Energy bounds for the spin-½ transverse-field Ising chain with nickel-mean bonds

An infinite chain has spins Sₙ of length ½ (ħ = 1). A bond of type A adds −SˣₙSˣₙ₊₁ to H, and one of type B adds −0.5 SˣₙSˣₙ₊₁. Each site adds −0.25 Sᶻₙ. The letters are those of the infinite word that A → ABBB, B → A generates. Bound the ground-state energy per site, e.

Bounds are rounded outwards (lower ones down, upper ones up). Gaps come from the printed bounds.

The word begins ABBBAAAABBBABBBABBBABBBA. The letter counts transform by [[1, 1], [3, 0]], with leading eigenvalue (1 + √13)/2, so A and B have frequencies (−1 + √13)/6 and (7 − √13)/6. Counting longer words in the substituted ones gives theirs likewise. Share each term equally among the windows of three spins that hold it. H is the sum of the windows' operators, so e is at least the mean of their lowest levels.

bonds | frequency | operator | lowest level
AA | (−5 + 2√13)/9 | −0.5 Sˣ₁Sˣ₂ − 0.5 Sˣ₂Sˣ₃ − (1/12) Sᶻ₁ − (1/12) Sᶻ₂ − (1/12) Sᶻ₃ | −0.27148
AB | (7 − √13)/18 | −0.5 Sˣ₁Sˣ₂ − 0.25 Sˣ₂Sˣ₃ − (1/12) Sᶻ₁ − (1/12) Sᶻ₂ − (1/12) Sᶻ₃ | −0.21917
BA | (7 − √13)/18 | −0.25 Sˣ₁Sˣ₂ − 0.5 Sˣ₂Sˣ₃ − (1/12) Sᶻ₁ − (1/12) Sᶻ₂ − (1/12) Sᶻ₃ | −0.21917
BB | (7 − √13)/9 | −0.25 Sˣ₁Sˣ₂ − 0.25 Sˣ₂Sˣ₃ − (1/12) Sᶻ₁ − (1/12) Sᶻ₂ − (1/12) Sᶻ₃ | −0.16977

So e ≥ −0.2134.

From above, cut the chain into blocks in symmetrized ground states, so that cut bonds average to zero. For example, open blocks have ground energies −0.354 for A, −0.280 for B, −0.857 for AAA, −0.766 for AAB, −0.675 for ABB, −0.679 for BAB and −0.595 for BBB. Optimized cuts give e ≤ −0.159 for blocks of up to 2 spins, −0.178 for 4, −0.190 for 6, −0.193 for 8, −0.1951 for 10, −0.1963 for 12 and −0.1979 for 14. With up to six, the main blocks are BAAAA (30% of the spins), AAAAB (19%) and ABBBA (12%). After 8 substitutions A and B become blocks of 1159 and 508 spins that tile the chain with the frequencies of A and B. On them, matrix-product states of bond dimension 16 have energies of at most −236.293 and −102.967, so the mean energy over the mean length gives e ≤ −0.20344.

In the optimized lower bounds below, each window may pass to the next any operator on their common spins, which can beat the shares printed above. A gap is the distance to −0.20344, as a fraction of |e| ≈ 0.20344.

spins | words | equal shares | gap | optimized | gap | time
3 | 4 | −0.2134 | 4.9% | −0.2102 | 3.3% | 0.1 s
4 | 7 | −0.2104 | 3.4% | −0.2066 | 1.6% | 0.3 s
5 | 9 | −0.2087 | 2.6% | −0.2050 | 0.77% | 0.5 s
6 | 10 | −0.2078 | 2.1% | −0.20429 | 0.42% | 5 s

Hence −0.20429 ≤ e ≤ −0.20344. The lower bound comes from the optimized windows of six spins in this table, by a separate certificate that is not printed.